The third electron miniband of a GaAs/AlGaAs superlattice with eight layers in 31.5 nm

At zero in-plane momentum, an electron's envelope u(z) has H = −(d/dz) p (d/dz) + V, with p = (38.1/m) meV nm² for a relative mass m. These model layers repeat without end:

layer | material | d (nm) | V (meV) | m
1 | Al0.2Ga0.8As | 3.5 | 165 | 0.084
2 | GaAs | 7 | 0 | 0.067
3 | Al0.2Ga0.8As | 3 | 165 | 0.084
4 | GaAs | 6 | 0 | 0.067
5 | Al0.1Ga0.9As | 1.5 | 85 | 0.075
6 | Al0.2Ga0.8As | 2 | 165 | 0.084
7 | GaAs | 6 | 0 | 0.067
8 | Al0.1Ga0.9As | 2.5 | 85 | 0.075

Enclose miniband 3 for all Bloch vectors, in meV.

All bounds are rounded outwards (lower ones down, upper ones up). Widths, gaps and percentages come from the printed bounds.

A free (Neumann) cut lets u jump, so it can only lower the levels. A hard (Dirichlet) one forces u = 0, and can only raise them. Neither leaves any dependence on the Bloch vector. Cutting all eight interfaces leaves boxes with levels V + p(jπ/d)², from j = 0 if free and j = 1 if hard. Here p ≈ 453.57, 568.66, 453.57, 568.66, 508.00, 453.57, 568.66, 508.00 and pπ²/d² ≈ 365.43, 114.54, 497.40, 155.90, 2228.3, 1119.1, 155.90, 802.20. Rounded outwards, the free levels start 0, 0, 0, 85 and the hard ones 115, 156, 156, 459.

Cutting through the middles of layers 1, 3 and 6 leaves three wells.

between layers | lowest free levels ≥ | lowest hard levels ≤
1 and 3 | 35.3, 137.5 | 55.0, 221.2
3 and 6 | 38.6, 143.2 | 60.5, 239.1
6 and 1 | 36.6, 136.0 | 58.5, 211.4

Sorted, these put miniband 3 in [38.6, 60.5] and miniband 4 above 136.0, which proves a gap between them.

Each level is certified by a count. A layer's solution with end values u and w gives ⟨H − E⟩ = a(u² + w²) − 2buw, where q = √(|E − V|/p), a = pq cot qd and b = pq/sin qd (hyperbolic if E < V). Adding these forms gives an exact Schur complement, a cyclic matrix in which neighbouring interfaces couple by −b (the last by +b if u is antiperiodic). So the levels below E number Σ ⌊qd/π⌋, over layers with E > V, plus that matrix's negative pivots (Wittrick–Williams).

By Floquet theory the bottom of miniband 3 is the third periodic level. At E = 55, with p and q unrounded in the later columns:

layer | E − V | q | qd | a | b
1 | −110 | 0.4925 | 1.724 | 238.06 | 82.33
2 | 55 | 0.3110 | 2.177 | −122.60 | 215.19
3 | −110 | 0.4925 | 1.477 | 247.92 | 107.56
4 | 55 | 0.3110 | 1.866 | −53.77 | 184.85
5 | −30 | 0.2430 | 0.365 | 353.54 | 331.28
6 | −110 | 0.4925 | 0.985 | 295.78 | 193.88
7 | 55 | 0.3110 | 1.866 | −53.77 | 184.85
8 | −30 | 0.2430 | 0.608 | 227.61 | 191.22

From the interface before layer 1, the diagonal is 465.67, 115.46, 125.32, 194.15, 299.77, 649.32, 242.01, 173.84 and the corner entry −191.22. These rounded entries have pivots 466, 101, −334, 229, 150, −80.1, 711, 2.1, of the same signs as the exact ones, so the count is 0 + 2 = 2 and the bottom is above 55.

The top of miniband 3 is the third antiperiodic level. At E = 58:

layer | E − V | q | qd | a | b
1 | −107 | 0.4857 | 1.700 | 235.51 | 83.27
2 | 58 | 0.3194 | 2.236 | −142.34 | 230.74
3 | −107 | 0.4857 | 1.457 | 245.57 | 108.51
4 | 58 | 0.3194 | 1.916 | −65.35 | 193.01
5 | −27 | 0.2305 | 0.346 | 352.06 | 332.01
6 | −107 | 0.4857 | 0.971 | 294.00 | 194.69
7 | 58 | 0.3194 | 1.916 | −65.35 | 193.01
8 | −27 | 0.2305 | 0.576 | 225.22 | 192.37

From the interface before layer 1, the diagonal is 460.73, 93.17, 103.23, 180.22, 286.71, 646.06, 228.65, 159.87 and the corner entry 192.37. These rounded entries have pivots 461, 78.1, −578, 201, 101, −445, 314, −2.8, of the same signs as the exact ones, so the count is 0 + 3 = 3 and the top is below 58.

Bisecting on the same count gives the levels for each choice of cut:

cut at | bottom ≥ | top ≤ | excess over the last row's width | time
every interface | 0 | 156 | 5393% | –
every barrier | 38.6 | 60.5 | 671% | 0.5 s
middle of layer 1 only | 55.06 | 58.12 | 7.7% | 0.1 s on average
middle of layer 2 only | 47.0 | 138.5 | 3122% | –
middle of layer 3 only | 51.24 | 59.51 | 191% | –
middle of layer 4 only | 54.6 | 136.8 | 2794% | –
middle of layer 5 only | 47.0 | 71.7 | 770% | –
middle of layer 6 only | 49.52 | 58.26 | 208% | –
middle of layer 7 only | 46.9 | 133.5 | 2949% | –
middle of layer 8 only | 53.4 | 67.2 | 386% | –
no cut | 55.07 | 57.91 | – | 0.1 s

With no cut, the bottom is also at most 55.08 and the top at least 57.90, so the width lies in [2.82, 2.84]. Miniband 2 ends in [46.97, 46.98], so the gap below lies in [8.09, 8.11]. Miniband 4 starts in [138.57, 138.58], so the gap above lies in [80.66, 80.68].